Extending a lower bound as orbitals are added: one C–C σ bond and two C–N π bonds of glycolonitrile with its C2–C3 bond stretched to 2.40 Å

Glycolonitrile (C₂H₃NO, SMILES OCC#N, with its heavy atoms numbered from the left), with its C2–C3 bond stretched from 1.45 to 2.40 Å. Bond lengths in Å: C3–N 1.14. We keep 6 electrons in 6 localized RHF/6-31G orbitals, and freeze the other 24. Filled in the mean field: 1 = σ(C2–C3), 2 = π(C3–N), 3 = π′(C3–N). Empty: 4 = π*(C3–N), 5 = π*′(C3–N), 6 = σ*(C2–C3).

Let a_p and b_p remove an up and a down electron from orbital p, and E_pq = a_p†a_q + b_p†b_q. Then H = Σ h_pq E_pq + ½ Σ (pq|rs) (E_pq E_rs − δ_qr E_ps) is defined by these rounded integrals, with h_pq = h_qp and (pq|rs) = (qp|rs) = (rs|pq). Any others are set to zero. That can drop small repulsion integrals, apart from their mean field, which we add to h. With that and the rounding, this H is only a model of the active space. Energies are in millihartree.
h11 = −2404, h22 = −2569, h33 = −2569, h44 = −2259, h55 = −2258, h66 = −1573, h12 = 2, h16 = 415, h24 = −66, h35 = −66, h46 = 1, h56 = 2
(11|11) = 527, (11|22) = 350, (11|33) = 350, (11|44) = 396, (11|55) = 397, (11|66) = 411, (22|22) = 519, (22|33) = 478, (22|44) = 524, (22|55) = 485, (22|66) = 244, (33|33) = 520, (33|44) = 486, (33|55) = 524, (33|66) = 244, (44|44) = 556, (44|55) = 512, (44|66) = 271, (55|55) = 556, (55|66) = 271, (66|66) = 523
(12|12) = 24, (13|13) = 24, (14|14) = 42, (15|15) = 43, (16|16) = 114, (23|23) = 21, (24|24) = 158, (25|25) = 15, (26|26) = 7, (34|34) = 15, (35|35) = 158, (36|36) = 7, (45|45) = 22, (46|46) = 13, (56|56) = 13
(11|16) = −84, (11|24) = 106, (11|35) = 106, (22|16) = −89, (22|24) = −42, (22|35) = −37, (33|16) = −89, (33|24) = −38, (33|35) = −43, (44|16) = −107, (44|24) = −21, (44|35) = −20, (55|16) = −107, (55|24) = −19, (55|35) = −20, (66|16) = 61, (66|24) = 60, (66|35) = 60
(12|14) = 31, (12|26) = −12, (12|46) = −17, (13|15) = 31, (13|36) = −12, (13|56) = −16, (14|26) = −15, (14|46) = −22, (15|36) = −15, (15|56) = −23, (16|24) = −37, (16|35) = −37, (23|25) = −3, (23|34) = −3, (23|45) = 19, (24|35) = 127, (25|34) = 15, (26|46) = 9, (36|56) = 8

We have numbered the empty orbitals roughly in order of falling occupation, from a preliminary diagonalization of the whole active space. We begin with orbitals 1 to 4, dropping every term of H that has another, and then bring back the others one at a time. H, E₀, the operators and the sums over orbitals always refer to the orbitals kept so far.

E₀ is the lowest energy of this finite-basis H for 6 electrons with total spin 0. ⟨H⟩ is linear in the moments γ_pq = ⟨E_pq⟩ and Γ(pq|rs) = ⟨E_pq E_rs⟩ − δ_qr γ_ps, the spin-free one- and two-electron reduced density matrices (RDMs). As H is real, we can take the state to be real, with γ_pq = γ_qp and Γ(pq|rs) = Γ(rs|pq) = Γ(qp|sr). Minimizing ⟨H⟩ over all values of the moments that meet a chosen set of necessary conditions is a semidefinite program, and gives a lower bound (the variational 2-RDM method, or bootstrap).

Our operators are the excitations E_pq, the triplet excitations M_pq = √6 b_p†a_q, the singlet pairs S_pq = b_q a_p + b_p a_q, the triplet pairs T_pq = √6 a_q a_p, the hole pairs S† and T†, and c_p = √2 a_p and c†. The square roots only clear fractions. Averaging a state over all directions of its spin leaves γ and Γ unchanged, so we always do so, for trial states too. Then γ and Γ determine the averages of our operators' products. Normal ordering gives
⟨E_pq†E_rs⟩ = δ_pr γ_qs + Γ(qp|rs)
⟨M_pq†M_rs⟩ = 3δ_pr γ_qs − Γ(qp|rs) − 2Γ(qs|rp)
⟨S_pq†S_rs⟩ = Γ(pr|qs) + Γ(ps|qr)
⟨T_pq†T_rs⟩ = Γ(pr|qs) − Γ(ps|qr)
For holes, add 2δ_pq w_rs + 2δ_rs w_pq − δ_ps w_rq − δ_rq w_ps to each Γ(pq|rs), where w = δ − γ.

The N-representability conditions that we impose are:
- Sum rules, two for the number of electrons and one for the total spin: Σ γ_pp = 6, Σ_r Γ(pq|rr) = 5γ_pq and Σ_r Γ(pr|rq) = −γ_pq.
- Box bounds: 0 ≤ γ_pp ≤ 2, 0 ≤ Γ(pp|qq) ≤ 4, and any other γ is within ±1 and Γ within ±2.
- ⟨A†A⟩ ≥ 0 for each single operator A above.
- The square O†O has ⟨O†O⟩ ≥ 0 for every real combination O of the operators in a chosen basis, so that their moment matrix ⟨A†B⟩ is positive semidefinite. It has a block for each type of operator, and the constant 1 counts as type E. Complete blocks give the P (S, T), Q (S†, T†) and G (E, M) conditions. With only two holes, as at the start, Q alone would already be exact.

This H is small enough to diagonalize, so we do that first. To make a trial state, we take the main kets of the exact lowest state, and optimize and round their amplitudes. This trial state, which we don't normalize, gives an upper bound. In its kets, pq creates the singlet pair a_p†b_q† + a_q†b_p†, and pp creates a_p†b_p†.
ψ = 100|11 22 33⟩ − 18|11 33 44⟩ − 3|22 33 44⟩ − |11 22 44⟩
Its energy is U ≈ −8973.605, and its correlation energy, counted from its first ket, is 30. The orbitals hold 2.00, 1.94, 2.00 and 0.06 electrons. By the gap we mean U minus the lower bound, and by a gain or loss a rise or fall of the lower bound. We also solve with complete blocks beforehand, and use that bound and E₀ to judge our progress and decide when to stop.

We start with these operators in the basis:
Complete blocks: M, T, T†
The bound is then −8975.248.

At each step we look for single operators or small groups that would rule out the current minimizer, and shortlist them, mainly by cheap estimates that use ψ. We try each candidate by solving again, and keep the one that raises the bound most per operator. Those that we show or work through are picked afterwards: the winner, and a sample that favours large gains and violations. Choices are made before rounding, and ties or very near ties are broken arbitrarily. Gains, losses and computed bounds follow from the rounded gaps, so a very small gain or loss shows as zero. Moments, matrix entries, weights and other diagnostics are each rounded from unrounded values, so they can disagree in the last digits, or show as zero when small. Numbers are computed in floating point unless they are called proved. Proved bounds are rounded outwards, and the windows between them come from the printed numbers, as do percentages. By the minimizer we mean the optimal moments, taken near their analytic centre if they aren't unique.

The dual solution is a certificate: it writes ⟨H⟩ as the bound plus nonnegative terms, such as weighted squares. A term's slack is its value in ψ, so the slacks add up to the gap and show where the bound, or ψ, falls short. In a tight certificate, an operator's square can therefore have a large weight only if the operator nearly annihilates ψ. A certificate's split into squares isn't unique, so squares that we quote in different places can come from different splits. If a square averages to −v at the minimizer, forcing it up to zero should raise the bound by about kv²/2, where k is its stiffness. A new operator often gains more than that, since it allows other squares too. One extra solve gives the stiffness of every square: 1/k = gᵀ(∇²Φ)⁻¹g, where g is the gradient of that average with respect to the independent moments, and Φ = −μ Σ log det is the interior-point solver's barrier, summed over the blocks and scalar inequalities, at the central path's point with μ = gap/200.

Step 1. The gap is 1.643. We try 17 candidates, and show 8.
Terms with most slack, taking at most one from each block: the square of M14 + 0.91 M12 − 0.27 M21 − 0.05 M41 + … with weight 23 has 0.81.
(a) The minimizer has Γ(14|14) = −0.084 (−0.058 in ψ; coefficient 42 in ⟨H⟩, counting every term with this moment). For A = S11† and B = S44†,
⟨A†A⟩ = 4 − 4γ11 + 2Γ(11|11) = 0
⟨A†B⟩ = 2Γ(14|14) = −0.17, ⟨B†B⟩ = 4 − 4γ44 + 2Γ(44|44) = 3.86
So O = A + 0.04B has ⟨O†O⟩ = −0.0074, against 0.00039 in ψ.
Adding S11† and S44† would give the enlarged matrix the lowest eigenvalue −0.0074, whose eigenvector's square has stiffness 20000, which suggests a gain of 0.55. They gain 0.681.
(b) The minimizer has Γ(12|12) = −0.012 (0.010 in ψ; coefficient 24 in ⟨H⟩). For A = S11†, B = S22† and C = S44†,
⟨A†A⟩ = 4 − 4γ11 + 2Γ(11|11) = 0
⟨A†B⟩ = 2Γ(12|12) = −0.024, ⟨B†B⟩ = 4 − 4γ22 + 2Γ(22|22) = 0.13
⟨A†C⟩ = 2Γ(14|14) = −0.17, ⟨B†C⟩ = 2Γ(24|24) = −0.71, ⟨C†C⟩ = 4 − 4γ44 + 2Γ(44|44) = 3.86
So O = A + 0.9B + 0.2C has ⟨O†O⟩ = −0.11, against less than 0.001 in ψ.
Adding S11†, S22† and S44† would give eigenvalue −0.059 and stiffness 1200, so we expect 2.1, except that a gain can't exceed the gap. They gain 1.249.
(c) The minimizer has Γ(24|24) = −0.354 (−0.348 in ψ; coefficient 158 in ⟨H⟩). For A = S22† and B = S44†,
⟨A†A⟩ = 4 − 4γ22 + 2Γ(22|22) = 0.1262
⟨A†B⟩ = 2Γ(24|24) = −0.707, ⟨B†B⟩ = 4 − 4γ44 + 2Γ(44|44) = 3.86
So O = A + 0.18B has ⟨O†O⟩ = −0.0033, against 0 in ψ.
Adding S22† and S44† would give eigenvalue −0.0034 and stiffness 10000, so we expect 0.058. They gain 0.075.
Gains from other candidates: S11† and S22† → 0.233; S11† and S24† → 0.333; S22† and S33† → 0.174; S22†, S33† and S44† → 0.863; S33† and S44† → 0.243.
We keep S11†, S22† and S44†. To see why S22† and S44† go together, note that S22†|11 33 44⟩ = S44†|11 22 33⟩. These kets have amplitudes −18 and 100 in ψ, so they cancel in S22† + 0.18 S44†. Its square averages to 0 in ψ, against 0.13 for S22† alone. The new certificate has S44† in the square of S22† + 0.27 S11† + 0.19 S44†, with weight 135, and its cross terms with S44† supply 101 of the coefficient 158 of Γ(24|24) in ⟨H⟩.

With 3 operators added, the gap is 0.394. We stop here, and accept this gap against the 0.048 that complete blocks would leave. We try removing each operator in turn, and drop 12 that add little. We keep these, with a gap of 0.399:
Block M: all but M11 and M33
Block S†: S11†, S22†, S44†
Block T†: T23†, T34†

The sum-of-squares certificate for the conditions that we chose, rounded to rational numbers and verified in exact arithmetic, proves E₀ ≥ −8974.004.

With the trial state, we have proved −8974.004 ≤ E₀ ≤ −8973.604, a window of 0.400, or 1.3% of ψ's correlation energy. Our earlier diagonalization gave E₀ ≈ −8973.652, so the lower bound is off by 0.352 and the upper by 0.048.

Now bring back orbital 5, π*′(C3–N). That can lower E₀, so the last lower bound need not hold.

As before, we first diagonalize H, solve with complete blocks, and make a trial state:
ψ = 100|11 22 33⟩ − 14|11 22 55⟩ − 14|11 33 44⟩ − 6|11 24 35⟩ + 4|11 44 55⟩ + 3|11 23 45⟩ − 3|22 33 44⟩ − 3|22 33 55⟩ − 2|11 22 44⟩ − 2|11 33 55⟩
Its energy is U ≈ −9028.033, and its correlation energy, counted from its first ket, is 84. The orbitals hold 2.00, 1.94, 1.94, 0.07 and 0.07 electrons, each rounded separately.

With the basis that we have, the bound is −12120.

No operator in the basis acts on the new orbital yet. So for as long as box bounds account for over 30% of the gap, we try whole classes of operators that do, and keep the class that gains most per operator if it closes at least a fifth of the gap. The gap is 3092.
Terms with most slack: 254(2 + Γ(24|53)) has 528; 246(2 + Γ(11|35)) has 492; 254(2 + Γ(24|35)) has 434.
The off-diagonal moments that lower the minimizer's energy most, relative to ψ, are Γ(24|53) = −2 (0.08 in ψ; coefficient 254 in ⟨H⟩), Γ(24|35) = −2 (−0.29 in ψ; coefficient 254 in ⟨H⟩) and Γ(11|35) = −2 (0.00 in ψ; coefficient 212 in ⟨H⟩).
add | gain
E15, E25, E35, E45 | 126
E15, E25, E35, E45, E51, E52, E53, E54, E55 | 604
E51, E52, E53, E54 | 97
M15, M25, M35, M45 | 1618
M15, M25, M35, M45, M51, M52, M53, M54, M55 | 2550
M51, M52, M53, M54 | 1121
S15, S25, S35, S45, S55 | 144
S15†, S25†, S35†, S45†, S55† | 302
T15, T25, T35, T45 | 126
T15†, T25†, T35†, T45† | 64
We keep M15, M25, M35 and M45.

The gap is 1474.
Terms with most slack: 184(2 + Γ(24|35)) has 314; 158(2 + Γ(35|35)) has 273.
Off the diagonal, the energy is lowered most by Γ(24|53) = −2 (0.08 in ψ; coefficient 254 in ⟨H⟩), Γ(24|35) = −2 (−0.29 in ψ; coefficient 254 in ⟨H⟩), Γ(11|24) = −1.60 (0.00 in ψ; coefficient 212 in ⟨H⟩) and Γ(11|35) = −1.52 (0.00 in ψ; coefficient 212 in ⟨H⟩).
add | gain
E15, E25, E35, E45 | 28
E15, E25, E35, E45, E51, E52, E53, E54, E55 | 558
E51, E52, E53, E54 | 76
M51, M52, M53, M54 | 707
M51, M52, M53, M54, M55 | 932
S15, S25, S35, S45, S55 | 38
S15†, S25†, S35†, S45†, S55† | 296
T15, T25, T35, T45 | 106
T15†, T25†, T35†, T45† | 598
We keep M51, M52, M53, M54 and M55.

Step 1. The gap is 542. We try 22 candidates, and show 8.
(a) The minimizer has Γ(24|53) = −1.62 (0.08 in ψ; coefficient 254 in ⟨H⟩) and γ55 = 1.12 (0.07 in ψ). For A = T25† and B = T34†,
⟨A†A⟩ = 6 − 3γ22 − 3γ55 + Γ(22|55) − Γ(25|52) = 0.25
⟨A†B⟩ = Γ(23|54) − Γ(24|53) = 3.11, ⟨B†B⟩ = 6 − 3γ33 − 3γ44 + Γ(33|44) − Γ(34|43) = 0.05
So O = A − B has ⟨O†O⟩ = −5.9, against 0.59 in ψ.
Adding T25† would give eigenvalue −3.2 and stiffness 110, so we expect 563, except that a gain can't exceed the gap. It gains 287.
(b) The minimizer has Γ(25|34) = 1.63 (0.06 in ψ; coefficient 30 in ⟨H⟩) and Γ(24|35) = −1.81 (−0.29 in ψ; coefficient 254 in ⟨H⟩). For A = T23, B = T45 and C = T25,
⟨A†A⟩ = Γ(22|33) − Γ(23|32) = 1.66
⟨A†B⟩ = Γ(24|35) − Γ(25|34) = −3.44, ⟨B†B⟩ = Γ(44|55) − Γ(45|54) = 1.63
⟨A†C⟩ = Γ(22|35) − Γ(23|52) = 1.11, ⟨B†C⟩ = Γ(24|55) − Γ(25|54) = 1.31, ⟨C†C⟩ = Γ(22|55) − Γ(25|52) = 1.43
So O = A + B − 0.6C has ⟨O†O⟩ = −6.0, against 5.0 in ψ.
Adding T23, T25 and T45 would give eigenvalue −2.5 and stiffness 93, so we expect 291. They gain 179.
Gains from other candidates: E24, E35 and E53 → 420; E35, E42 and E53 → 330; S24† → 12; S24† and S35† → 124; S35† → 57; T45† → 249.
We keep T25†, which puts a triplet pair into π(C3–N) and π*′(C3–N). The new certificate has T25† in the square of T25† − 0.91 T34† − 0.33 T23†, with weight 83, and its cross terms with T25† supply 150 of the coefficient 254 of Γ(24|53) in ⟨H⟩.

Step 2. The gap is 255.2. We try 22 candidates, and show 8.
(a) The minimizer has Γ(24|35) = −1.46 (−0.29 in ψ; coefficient 254 in ⟨H⟩). For A = E24, B = E35, C = E42 and D = E53,
⟨A†A⟩ = γ44 + Γ(24|42) = 0.29
⟨A†B⟩ = Γ(24|53) = −0.08, ⟨B†B⟩ = γ55 + Γ(35|53) = 0.23
⟨A†C⟩ = Γ(24|24) = −0.57, ⟨B†C⟩ = Γ(24|35) = −1.46, ⟨C†C⟩ = γ22 + Γ(24|42) = 1.48
⟨A†D⟩ = Γ(24|35) = −1.46, ⟨B†D⟩ = Γ(35|35) = −0.57, ⟨C†D⟩ = Γ(24|53) = −0.08, ⟨D†D⟩ = γ33 + Γ(35|53) = 1.40
So O = A + B + 0.7C + 0.7D has ⟨O†O⟩ = −4.0, against 0.73 in ψ.
Adding E24, E35, E42 and E53 would give eigenvalue −1.3 and stiffness 330, so we expect 279, except that a gain can't exceed the gap. They gain 219.8.
(b) The minimizer has Γ(23|32) = −1.33 (−1.87 in ψ; coefficient 21 in ⟨H⟩), γ33 = 1.64 (1.94 in ψ), γ22 = 1.64 (1.94 in ψ), Γ(22|22) = 1.60, Γ(22|33) = 2.97 and Γ(33|33) = 1.64. For O = M33 + 0.8 M22,
⟨O†O⟩ = [3γ33 − 3Γ(33|33)] + 0.64[3γ22 − 3Γ(22|22)] − 1.6[Γ(22|33) + 2Γ(23|32)] = 0.00 + 0.08 − 0.50 = −0.42, against 0.068 in ψ.
Adding M33 would give eigenvalue −0.45 and stiffness 51, so we expect 5.2. It gains 10.3.
(c) The minimizer has Γ(12|41) = 0.61 (0.00 in ψ; coefficient 62 in ⟨H⟩), γ24 = −0.09, γ44 = 0.46, Γ(12|21) = −1.64 and Γ(14|41) = −0.16. For O = E12 − 0.7 E14,
⟨O†O⟩ = [γ22 + Γ(12|21)] + 0.49[γ44 + Γ(14|41)] − 1.4[γ24 + Γ(12|41)] = 0.00 + 0.15 − 0.73 = −0.58, against 0.004 in ψ.
Adding E12 and E14 would give eigenvalue −0.39 and stiffness 67, so we expect 5.1. They gain 5.6.
Gains from other candidates: E35 and E42 → 48.7; M11 → 10.3; S35† → 15.4; T23, T25, T34 and T45 → 6.7; T45† → 16.7.
We keep E24, E35, E42 and E53. Note that E24|11 33 44⟩ = E42|11 22 33⟩. These kets have amplitudes −14 and 100 in ψ, so they cancel in E24 + 0.14 E42. Its square averages to 0.044 in ψ, against 0.082 for E24 alone. The new certificate has E42 in the square of E24 + 0.89 E35 + 0.36 E53 + 0.34 E42, with weight 161, and its cross terms with E42 supply 98 of the coefficient 254 of Γ(24|35) in ⟨H⟩.

Step 3. The gap is 35.4. We try 23 candidates, and show 6.
Slack in each block or other part of the certificate, leaving out any that rounds to zero: single operators 1.0, E 6.1, M 17.8, S† 2.3, T† 8.2.
add | lowest eigenvector of the enlarged matrix | eigenvalue −v | eigenvector's square in ψ | k | kv²/2 | gain
E11, E22 | 0.6 E35 − 0.4 E22 + 0.4 E11 + 0.4 E24 + … | −0.42 | 0.063 | 83 | 7.3 | 17.7
E33 | 0.7 E24 + 0.6 E35 + 0.3 E42 − 0.09 E33 + … | −0.026 | 0.049 | 890 | 0.3 | 1.0
M11 | 0.8 M11 + 0.5 M24 − 0.3 M44 + 0.2 M22 + … | −0.34 | 0.025 | 54 | 3.1 | 7.6
S33† | 0.6 S22† + 0.6 S33† + 0.5 S11† + 0.2 S44† | −0.34 | 0.091 | 160 | 9.2 | 6.7
S33†, S55† | 0.6 S33† + 0.5 S22† + 0.5 S11† + 0.3 S55† + … | −0.67 | 0.15 | 68 | 15 | 14.6
T12†, T14† | 0.7 T12† + 0.7 T14† | −0.57 | 0.002 | 41 | 6.7 | 9.1
We keep E11 and E22.

Step 4. The gap is 17.68. We try 24 candidates, and show 8.
Off the diagonal, the energy is lowered most by Γ(35|35) = −0.35 (−0.27 in ψ; coefficient 158 in ⟨H⟩), Γ(24|24) = −0.33 (−0.27 in ψ; coefficient 158 in ⟨H⟩), Γ(11|24) = −0.022 (0.000 in ψ; coefficient 212 in ⟨H⟩) and Γ(24|35) = −0.308 (−0.292 in ψ; coefficient 254 in ⟨H⟩).
add | eigenvector | −v | in ψ | k | kv²/2 | gain
E12 | 0.7 E12 + 0.5 E24 + 0.3 E11 − 0.3 E22 + … | −0.0083 | 0.013 | 150 | 0.01 | 0.01
E44 | 0.8 E24 + 0.3 E11 − 0.3 E44 − 0.3 E22 + … | −0.010 | 0.0061 | 4000 | 0.20 | 0.45
S33† | 0.7 S22† + 0.6 S33† + 0.4 S11† + 0.2 S44† | −0.16 | 0.070 | 370 | 4.7 | 2.26
S33†, S55† | 0.7 S33† + 0.6 S22† + 0.4 S11† + 0.2 S55† + … | −0.31 | 0.049 | 190 | 9.1 | 6.85
S35† | 0.7 S11† + 0.6 S35† + 0.4 S22† + 0.1 S44† | −0.034 | 0.024 | 1200 | 0.69 | 0.91
S55† | 0.7 S22† + 0.7 S11† + 0.2 S44† + 0.1 S55† | −0.055 | 0.039 | 1200 | 1.8 | 2.07
T24, T35 | 0.7 T35 + 0.7 T24 | −0.19 | 0.006 | 150 | 2.7 | 1.22
T24†, T35† | 0.7 T24† + 0.7 T35† | −0.22 | 0.001 | 160 | 3.9 | 1.43
We keep S33† and S55†. Note that S33†|11 22 55⟩ = S55†|11 22 33⟩. These kets have amplitudes −14 and 100 in ψ, so they cancel in S33† + 0.14 S55†. Its square averages to 0.0032 in ψ, against 0.081 for S33† alone. The new certificate has S55† in the square of S11† + 0.54 S33† + 0.2 S22† + 0.14 S55† + …, with weight 64, and its cross terms with S55† supply 36 of the coefficient 43 of Γ(15|15) in ⟨H⟩.

In tables, O combines the new operators, and perhaps some already in the basis, so that its square has a negative average at the minimizer.

Step 5, showing only what we keep:
step | gap | add | O | ⟨O†O⟩ | in ψ | gain
5 | 10.83 | 1 | E24 + 0.47 E11 + 0.2 E42 + 0.14 E53 − 0.9 | −0.020 | 0.015 | 0.97

Step 6. The gap is 9.86. We try 31 candidates, and show 6.
Slack by part: single operators 1.6, E 2.6, M 4.4, S† 0.3, T† 1.0.
Gains from some candidates: E23 and E45 → 0.51; E33 → 0.16; M11 → 0.19; S22, S33 and S44 → 0.08; S24 and S35 → 0.13; c1† and c2† → 0.00.
A larger group can help where its members can't. So when progress is slow, we may also add many of a block's operators at once, and repeatedly drop those that the certificate needs least. Of the groups along the way that are small enough for one step (never over 14) and keep over 15% of the gain that the pruning starts with, we take the one that gains most per operator. Blocks that are hardly violated or lack fewer than four operators are left out. A dash means that the operators added gain too little to be worth pruning, or that pruning left no such group.
block | lowest eigenvalue if complete | missing operators | gain from all | group left by pruning | its gain | per operator
E | −0.090 | 19 | 4.22 | E23, E33, E44, E45 | 1.65 | 0.41
S | −0.13 | 15 | 1.62 | S22, S24, S33, S35, S44, S55 | 1.42 | 0.24
S† | −0.092 | 10 | 1.41 | S23†, S24†, S35†, S45† | 1.16 | 0.29
T | −0.00035 | 10 | 0.00 | – | – | –
T† | −0.069 | 7 | 0.11 | – | – | –
c† | −0.0023 | 5 | 0.00 | – | – | –
We keep E23, E33, E44 and E45.

With 23 operators added, the gap is 8.21. We stop here to keep the program small. We try removing each operator in turn, and drop T23†, T25† and T34†, which add little. The gap is then 8.21.

The sum-of-squares certificate for the conditions that we chose, rounded to rational numbers and verified in exact arithmetic, proves E₀ ≥ −9036.25.

With the trial state, we have proved −9036.25 ≤ E₀ ≤ −9028.03, a window of 8.22, or 10% of ψ's correlation energy. Our earlier diagonalization gave E₀ ≈ −9028.54, so the lower bound is off by 7.71 and the upper by 0.51.

Now bring back orbital 6, σ*(C2–C3).

As before, we first diagonalize H, solve with complete blocks, and make a trial state:
ψ = 100|11 22 33⟩ − 14|11 22 55⟩ − 14|11 33 44⟩ − 14|22 33 66⟩ − 6|11 24 35⟩ + 5|16 22 33⟩ + 4|11 44 55⟩ − 4|12 33 46⟩ − 4|13 22 56⟩ + 3|11 23 45⟩ − 3|22 33 55⟩ − 2|11 22 44⟩ − 2|11 33 55⟩ − 2|22 33 44⟩ + 2|22 55 66⟩ + 2|33 44 66⟩ + |12 46 55⟩ + |13 44 56⟩ − |16 22 55⟩ − |16 33 44⟩ + |24 35 66⟩
Its energy is U ≈ −9051.074, and its correlation energy, counted from its first ket, is 107. The orbitals hold 1.94, 1.93, 1.93, 0.07, 0.07 and 0.05 electrons, each rounded separately.

With the basis that we have, the bound is −11844.

The gap is 2793.
Terms with most slack: 317(2 + Γ(16|66)) has 629; 114(2 + Γ(16|16)) has 197; 74(2 − Γ(16|42)) has 150.
Off the diagonal, the energy is lowered most by Γ(16|44) = 2 (0.00 in ψ; coefficient −214 in ⟨H⟩), Γ(16|55) = 2 (0.00 in ψ; coefficient −214 in ⟨H⟩) and Γ(16|22) = 2 (0.16 in ψ; coefficient −178 in ⟨H⟩).
add | gain
E16, E26, E36, E46, E56 | 663
E16, E26, E36, E46, E56, E61, E62, E63, E64, E65, E66 | 1873
E61, E62, E63, E64, E65 | 616
M16, M26, M36, M46, M56 | 1448
M16, M26, M36, M46, M56, M61, M62, M63, M64, M65, M66 | 2278
M61, M62, M63, M64, M65 | 1390
S16, S26, S36, S46, S56, S66 | 642
S16†, S26†, S36†, S46†, S56†, S66† | 934
T16, T26, T36, T46, T56 | 2
T16†, T26†, T36†, T46†, T56† | 0
We keep M16, M26, M36, M46 and M56.

The gap is 1345.
Terms with most slack: 290(2 + Γ(16|66)) has 576; 114(2 + Γ(16|16)) has 197.
Off the diagonal, the energy is lowered most by Γ(16|44) = 2 (0.00 in ψ; coefficient −214 in ⟨H⟩), Γ(16|55) = 1.49 (0.00 in ψ; coefficient −214 in ⟨H⟩) and Γ(16|66) = −2 (−0.01 in ψ; coefficient 122 in ⟨H⟩).
add | gain
E16, E26, E36, E46, E56 | 205
E16, E26, E36, E46, E56, E61, E62, E63, E64, E65, E66 | 1216
E61, E62, E63, E64, E65 | 151
M61, M62, M63, M64, M65 | 452
M61, M62, M63, M64, M65, M66 | 830
S16, S26, S36, S46, S56, S66 | 552
S16†, S26†, S36†, S46†, S56†, S66† | 782
T16, T26, T36, T46, T56 | 19
T16†, T26†, T36†, T46†, T56† | 8
We keep M61, M62, M63, M64, M65 and M66.

Step 1. The gap is 515. We try 30 candidates.
Slack by part: box bounds 3, single operators 8, E 99, M 345, S† 60.
Off the diagonal, the energy is lowered most by Γ(16|44) = 0.77 (0.00 in ψ; coefficient −214 in ⟨H⟩), Γ(24|66) = −1.30 (0.00 in ψ; coefficient 120 in ⟨H⟩) and Γ(16|66) = −0.99 (−0.01 in ψ; coefficient 122 in ⟨H⟩).
As a check, we then solve for each operator not yet in block E, with these gains: E12 → 0; E13 → 0; E14 → 0; E15 → 0; E16 → 12; E21 → 0; E25 → 10; E26 → 0; E31 → 0; E32 → 0; E34 → 4; E36 → 0; E41 → 0; E43 → 5; E46 → 0; E51 → 0; E52 → 1; E54 → 1; E55 → 284; E56 → 0; E61 → 12; E62 → 0; E63 → 0; E64 → 0; E65 → 0; E66 → 284.
And for each not yet in block M: M11 → 109; M33 → 109.
And for each not yet in block S†: S12† → 0; S13† → 0; S14† → 0; S15† → 0; S16† → 91; S23† → 0; S24† → 18; S25† → 0; S26† → 0; S34† → 0; S35† → 9; S36† → 0; S45† → 0; S46† → 0; S56† → 0; S66† → 160.
The best of these is also the best of our candidates. We keep E55, which counts the electrons in π*′(C3–N). The sum E33 + E55 counts the electrons in π′(C3–N) and π*′(C3–N) together, and that number fluctuates much less than its parts: its variance is 0.0061 in ψ, against 0.11 for E55 alone. The new certificate has E55 in the square of E33 + 0.91 E55 − 0.26 E53 − 3.65 + …, with weight 184, and its cross terms with E55 supply −88 of the coefficient −132 of γ35 in ⟨H⟩.

Step 2. The gap is 231.3. We try 29 candidates.
Slack by part: single operators 5, E 68, M 127, S† 31.
Terms with most slack: the square of E24 + 0.99 E35 − 0.85 E22 + 3.21 + … with weight 105 has 43; the square of S11† + 0.73 S22† + 0.59 S44† + 0.59 S33† + … with weight 20 has 32; the square of M65 + 0.78 M36 + 0.42 M13 + 0.29 M51 + … with weight 37 has 25.
Off the diagonal, the energy is lowered most by Γ(12|41) = −1.36 (−0.01 in ψ; coefficient 62 in ⟨H⟩), Γ(16|55) = 0.39 (0.00 in ψ; coefficient −214 in ⟨H⟩) and Γ(16|66) = −0.64 (−0.01 in ψ; coefficient 122 in ⟨H⟩).
As a check, we then solve for each operator not yet in block E, with these gains: E12 → 0.0; E13 → 0.0; E14 → 0.0; E15 → 0.0; E16 → 140.7; E21 → 0.0; E25 → 15.1; E26 → 0.0; E31 → 0.0; E32 → 0.0; E34 → 1.6; E36 → 0.0; E41 → 0.0; E43 → 15.0; E46 → 0.0; E51 → 0.0; E52 → 0.9; E54 → 0.4; E56 → 0.0; E61 → 87.0; E62 → 0.0; E63 → 0.0; E64 → 0.0; E65 → 0.0; E66 → 0.0.
And for each not yet in block M: M11 → 74.1; M33 → 74.1.
And for each not yet in block S†: S12† → 0.0; S13† → 0.0; S14† → 0.0; S15† → 0.0; S16† → 43.1; S23† → 0.0; S24† → 2.6; S25† → 0.0; S26† → 0.0; S34† → 0.0; S35† → 3.3; S36† → 0.0; S45† → 0.0; S46† → 0.0; S56† → 0.0; S66† → 46.0.
The best of these is also the best of our candidates. We keep E16, which moves an electron from σ*(C2–C3) to σ(C2–C3). Since E16 takes an electron from the nearly empty σ*(C2–C3), it nearly annihilates ψ, and its square averages to only 0.053 there. The new certificate has E16 in the square of E44 + 0.9 E22 − 0.69 E16 + 0.17 E35 − 4.11 + …, with weight 196, and its cross terms with E16 supply −46 of the coefficient −74 of Γ(16|53) in ⟨H⟩.

Step 3. The gap is 90.6. We try 31 candidates, and show 11.
Slack by part: box bounds 1, single operators 5, E 34, M 46, S† 5.
(a) The minimizer has Γ(23|34) = 0.32 (0.00 in ψ; coefficient −6 in ⟨H⟩), γ33 = 1.79 (1.93 in ψ), γ44 = 0.13, Γ(22|44) = 0.03, Γ(24|33) = 0.00, Γ(24|42) = 0.03 and Γ(33|33) = 1.76. For O = M33 + 0.8 M24,
⟨O†O⟩ = [3γ33 − 3Γ(33|33)] + 0.64[3γ44 − 2Γ(22|44) − Γ(24|42)] − 1.6[2Γ(23|34) + Γ(24|33)] = 0.09 + 0.19 − 1.02 = −0.74, against 0.17 in ψ.
Adding M33 would give eigenvalue −0.63 and stiffness 1.9, so we expect 0.4. It gains 23.4.
(b) The minimizer has Γ(16|66) = −0.18 (−0.01 in ψ; coefficient 122 in ⟨H⟩), Γ(11|66) = 0.16, Γ(16|61) = −0.10 and Γ(66|66) = 0.19. For O = S16 + 0.6 S66,
⟨O†O⟩ = [Γ(11|66) + Γ(16|61)] + 0.72Γ(66|66) + 2.4Γ(16|66) = 0.06 + 0.14 − 0.43 = −0.23, against 0.011 in ψ.
Adding S16 and S66 would give eigenvalue −0.17 and stiffness 320, so we expect 4.6. They gain 7.7.
(c) The minimizer has Γ(16|16) = −0.59 (−0.27 in ψ; coefficient 114 in ⟨H⟩) and Γ(11|16) = 0.30 (0.10 in ψ; coefficient −168 in ⟨H⟩). For A = E16, B = E61, C = E11 and D = E42,
⟨A†A⟩ = γ66 + Γ(16|61) = 0.262
⟨A†B⟩ = Γ(16|16) = −0.595, ⟨B†B⟩ = γ11 + Γ(16|61) = 1.61
⟨A†C⟩ = γ16 + Γ(11|16) = 0.43, ⟨B†C⟩ = Γ(11|16) = 0.30, ⟨C†C⟩ = γ11 + Γ(11|11) = 3.41
⟨A†D⟩ = Γ(16|24) = 0.34, ⟨B†D⟩ = Γ(16|42) = −0.10, ⟨C†D⟩ = Γ(11|24) = 0.07, ⟨D†D⟩ = γ22 + Γ(24|42) = 1.87
So O = A + 0.4B − 0.2C − 0.1D has ⟨O†O⟩ = −0.079, against 0.22 in ψ.
Adding E61 would give eigenvalue −0.22 and stiffness 500, so we expect 12. It gains 28.3.
Gains from other candidates: E21 → 0.1; E26 → 0.0; E31 → 0.1; M11 → 23.4; S16, S24 and S66 → 10.9; S16† → 14.4; S24† → 0.2; T23† and T34† → 4.2.
We keep E61, which moves an electron from σ(C2–C3) to σ*(C2–C3).

Steps 4 to 9, showing only what we keep:
step | gap | add | O | ⟨O†O⟩ | in ψ | gain
4 | 62.3 | M11 | M11 − 0.8 M24 | −0.76 | 0.12 | 18.0
5 | 44.3 | S66† | S11† + 0.9 S22† + 0.4 S66† + 0.3 S44† + 0.2 S55† | −0.54 | 0.45 | 8.5
6 | 35.8 | S16† | S16† − 0.9 S33† − 0.2 S55† | −0.12 | 0.040 | 4.9
7 | 30.9 | S24†, S35† | S24† + S35† − 0.8 S16† | −0.23 | 0.074 | 2.8
8 | 28.06 | E54 | E23 + E45 + 0.8 E54 | −0.092 | 0.055 | 1.08
9 | 26.98 | E32 | E54 + 0.9 E32 | −0.020 | 0.0050 | 0.53

Step 10. The gap is 26.45. We try 48 candidates, and show 4.
Terms with most slack: the square of S11† − 0.82 S16† + 0.24 S35† + 0.23 S24† + … with weight 65 has 6; the square of M11 − 0.83 M16 + 0.31 M66 − 0.21 M24 + … with weight 51 has 3.6; the square of E24 + E35 + 0.33 E42 + 0.59 + … with weight 175 has 3.5.
Off the diagonal, the energy is lowered most by Γ(24|35) = −0.34 (−0.29 in ψ; coefficient 254 in ⟨H⟩), Γ(16|33) = 0.21 (0.16 in ψ; coefficient −178 in ⟨H⟩), Γ(16|22) = 0.21 (0.16 in ψ; coefficient −178 in ⟨H⟩) and Γ(11|16) = 0.14 (0.10 in ψ; coefficient −168 in ⟨H⟩).
Gains from some candidates: E21, E46 and E64 → 0.99; E34 → 0.08; S11, S44 and S66 → 0.14; S12 and S46 → 0.04.
We again try pruning whole blocks.
block | lowest eigenvalue if complete | missing operators | gain from all | group left by pruning | its gain | per operator
E | −0.13 | 21 | 7.66 | E13, E14, E15, E21, E25, E31, E34, E41, E46, E51, E56, E62, E63, E65 | 4.56 | 0.33
S | −0.26 | 21 | 5.51 | S11, S16, S22, S33, S44, S55, S66 | 3.39 | 0.48
S† | −0.030 | 12 | 0.35 | – | – | –
T | −0.10 | 15 | 0.35 | – | – | –
T† | −0.079 | 15 | 0.50 | – | – | –
We keep S11, S16, S22, S33, S44, S55 and S66.

At step 9 we also tried adding many operators at once and pruning them, but got no better small group. With 28 operators added, the gap is 23.06. We stop here to keep the program small. We try removing each operator in turn, and drop 10 that add little. We keep these, with a gap of 24.39:
Block E: 1, E11, E16, E22, E23, E24, E32, E33, E35, E42, E44, E45, E53, E54, E55, E61
Block M: all but M14, M15, M23, M31, M33, M41, M43, M46, M52, M62 and M63
Block S: S11, S16, S22, S33, S44, S55, S66
Block S†: S11†, S16†, S22†, S24†, S33†, S35†, S44†, S55†, S66†

The sum-of-squares certificate for the conditions that we chose, rounded to rational numbers and verified in exact arithmetic, proves E₀ ≥ −9075.47. These are some of its main squares:
weight | operator | slack
253 | E44 + 0.98 E22 + 0.82 E33 − 3.75 + … | 1.2
215 | E35 + 0.57 E24 + 0.26 E42 + 0.25 E53 + … | 2.9
139 | E24 + 0.17 E53 + 0.16 E42 + 0.14 + … | 1.1
78 | E33 + 0.98 E55 − 0.11 E16 − 2.08 + … | 0.5
76 | M16 − 0.29 M66 − 0.14 M11 + 0.14 M24 + … | 2.9
The sum E22 + E44 counts the electrons in π(C3–N) and π*(C3–N) together, and that number fluctuates much less than its parts: its variance is 0.0043 in ψ, against 0.11 for E44 alone.

With the trial state, we have proved −9075.47 ≤ E₀ ≤ −9051.07, a window of 24.40, or 23% of ψ's correlation energy. Our earlier diagonalization gave E₀ ≈ −9052.83, so the lower bound is off by 22.64 and the upper by 1.76.

Here is a summary, with the gaps that complete blocks would leave, alone and with the T1 and T2 conditions (⟨O†O + OO†⟩ ≥ 0 for every cubic O):
orbitals | operators kept | gap | with P, Q and G | with T1 and T2 too
4 | 19 | 0.399 | 0.048 | 0.048
5 | 39 | 8.21 | 3.57 | 1.335
6 | 57 | 24.39 | 12.44 | 2.727